Counting the levels of NeH¹⁰⁺ under −2 at R = 8

An electron in ℝ³ has H = −½Δ − 10/r_A − 1/r_B in atomic units, with A and B fixed 8 apart. How many states, not counting spin, lie below E = −2?

Intervals for energies are rounded outwards (lower ends down, upper ends up). The percentage comes from the printed numbers.

The united atom, of charge 11, has n < 11/2 there, or 1 + 4 + 9 + 16 + 25 = 55 states. The classical phase space holds 46.2. None of this is a proof.

With ξ = (r_A+r_B)/8, η = (r_B−r_A)/8 and axial angular momentum ±m, 2r_Ar_B(H + 2) splits into
X = −∂(ξ²−1)∂ + m²/(ξ²−1) + 64(ξ²−1) − 88ξ and Y = −∂(1−η²)∂ + m²/(1−η²) + 64(1−η²) − 72η.
Its positive prefactor keeps the number of negative directions, so each pair of eigenvalues with αᵢ + βⱼ < 0 is one level under −2, whose united-atom name has l = j+m and n = i+l+1. On Laguerre and Legendre series X and Y are diagonal plus squares. Dropping all squares gives αᵢ ≥ 16(2i+m+1) − m²/4 − 112.75 and βⱼ ≥ l(l+1) − 72. Keeping the squares among the first N and L coefficients raises these floors, and setting the other coefficients to zero gives ceilings. That brackets the number of levels at each m:
N | L | m=0 | m=1 | m=2 | m=3 | m=4 | m≥5 | states | time
0 | 0 | 0–53 | 0–40 | 0–30 | 0–22 | 0–14 | 0–14 | 0–293 | 1 ms
2 | 3 | 3–44 | 3–33 | 2–22 | 1–14 | 0–7 | 0–5 | 15–206 | 20 ms
3 | 5 | 7–35 | 5–25 | 3–15 | 2–7 | 1–3 | 0–1 | 29–137 | 20 ms
4 | 7 | 10–26 | 7–17 | 4–9 | 3–4 | 1 | 0 | 40–88 | 20 ms
5 | 9 | 12–21 | 9–13 | 6 | 3 | 1 | 0 | 50–67 | 30 ms
6 | 12 | 15 | 10 | 6 | 3 | 1 | 0 | 55 | 30 ms

Here are the eigenvalues, each certified to a unit in its last place, and the last β with which each α has a negative sum. All of them grow with m, so the first empty m ends the list.
m = 0: α = −77.3, −52.4, −22.5, 11.2, 48.3, 88.4, …; β = −52.8, −15.9, 17.6, 47.0, 71.3, 80.5, …. −77.3 pairs up to 71.3 (1sσ to 5gσ); −52.4 pairs up to 47.0 (2sσ to 5fσ); −22.5 pairs up to 17.6 (3sσ to 5dσ); 11.2 pairs up to −15.9 (4sσ, 5pσ); 48.3 pairs up to −52.8 (5sσ).
m = 1: α = −66.2, −38.5, −6.6, 28.9, 67.6, …; β = −33.5, 1.8, 33.4, 60.6, 81.3, …. −66.2 pairs up to 60.6 (2pπ to 5gπ); −38.5 pairs up to 33.4 (3pπ to 5fπ); −6.6 pairs up to 1.8 (4pπ, 5dπ); 28.9 pairs up to −33.5 (5pπ).
m = 2: α = −54.6, −24.6, 9.3, 46.4, …; β = −14.0, 19.6, 49.3, 74.0, …. −54.6 pairs up to 49.3 (3dδ to 5gδ); −24.6 pairs up to 19.6 (4dδ, 5fδ); 9.3 pairs up to −14.0 (5dδ).
m = 3: α = −42.9, −10.6, 25.1, …; β = 5.8, 37.7, 65.4, …. −42.9 pairs up to 37.7 (4fφ, 5gφ); −10.6 pairs up to 5.8 (5fφ).
m = 4: α = −30.8, 3.4, …; β = 25.8, 56.0, …. −30.8 pairs up to 25.8 (5gγ).
m = 5: α = −18.6, …; β = 46.1, …. No sum is negative.
That makes exactly 15 + 2×(10 + 6 + 3 + 1) = 55 states.

The last level in is 5sσ, in [−2.092, −2.091], and the first out is 6hσ, in [−1.802, −1.801]. Phase space was 16% too low.

At R = 4, X's last terms become 16(ξ²−1) − 44ξ, and Y's 16(1−η²) − 36η.
m = 0: α = −42.73, −32.80, −18.15, −0.03, 20.95, 44.43, …; β = −25.09, −4.35, 13.43, 27.50, 36.18, 43.21, …. −42.73 pairs up to 36.18 (1sσ to 5gσ); −32.80 pairs up to 27.50 (2sσ to 5fσ); −18.15 pairs up to 13.43 (3sσ to 5dσ); −0.03 pairs up to −4.35 (4sσ, 5pσ); 20.95 pairs up to −25.09 (5sσ).
m = 1: α = −39.7, −26.6, −10.0, 9.7, 32.0, …; β = −13.9, 5.5, 21.6, 33.9, 43.1, …. −39.7 pairs up to 33.9 (2pπ to 5gπ); −26.6 pairs up to 21.6 (3pπ to 5fπ); −10.0 pairs up to 5.5 (4pπ, 5dπ); 9.7 pairs up to −13.9 (5pπ).
m = 2: α = −35.9, −20.5, −2.0, 19.1, …; β = −2.4, 15.7, 30.5, 42.3, …. −35.9 pairs up to 30.5 (3dδ to 5gδ); −20.5 pairs up to 15.7 (4dδ, 5fδ); −2.0 pairs up to −2.4 (5dδ).
m = 3: α = −31.7, −14.2, 5.9, …; β = 9.6, 26.5, 40.6, …. −31.7 pairs up to 26.5 (4fφ, 5gφ); −14.2 pairs up to 9.6 (5fφ).
m = 4: α = −27.1, −7.9, …; β = 22.1, 38.3, …. −27.1 pairs up to 22.1 (5gγ).
m = 5: α = −22.3, …; β = 35.5, …. No sum is negative.
That makes exactly 15 + 2×(10 + 6 + 3 + 1) = 55 states.

At R = 16, X's last terms become 256(ξ²−1) − 176ξ, and Y's 256(1−η²) − 144η.
m = 0: α = −148.9, −91.9, −30.6, 34.8, 103.9, 176.5, …; β = −108.7, −39.7, 25.6, 86.8, 143.5, 169.9, …. −148.9 pairs up to 143.5 (1sσ to 5gσ); −91.9 pairs up to 86.8 (2sσ to 5fσ); −30.6 pairs up to 25.6 (3sσ to 5dσ); 34.8 pairs up to −39.7 (4sσ, 5pσ); 103.9 pairs up to −108.7 (5sσ).
m = 1: α = −121.5, −62.3, 1.2, 68.5, 139.3, …; β = −73.3, −6.1, 57.2, 116.2, 170.5, …. −121.5 pairs up to 116.2 (2pπ to 5gπ); −62.3 pairs up to 57.2 (3pπ to 5fπ); 1.2 pairs up to −6.1 (4pπ, 5dπ); 68.5 pairs up to −73.3 (5pπ).
m = 2: α = −94.1, −32.6, 32.9, 102.0, …; β = −37.7, 27.6, 88.9, 145.6, …. −94.1 pairs up to 88.9 (3dδ to 5gδ); −32.6 pairs up to 27.6 (4dδ, 5fδ); 32.9 pairs up to −37.7 (5dδ).
m = 3: α = −66.4, −2.8, 64.6, …; β = −2.1, 61.3, 120.5, …. −66.4 pairs up to 61.3 (4fφ, 5gφ); −2.8 pairs up to −2.1 (5fφ).
m = 4: α = −38.7, 27.0, …; β = 33.6, 95.1, …. −38.7 pairs up to 33.6 (5gγ).
m = 5: α = −10.8, …; β = 69.5, …. No sum is negative.
That makes exactly 15 + 2×(10 + 6 + 3 + 1) = 55 states.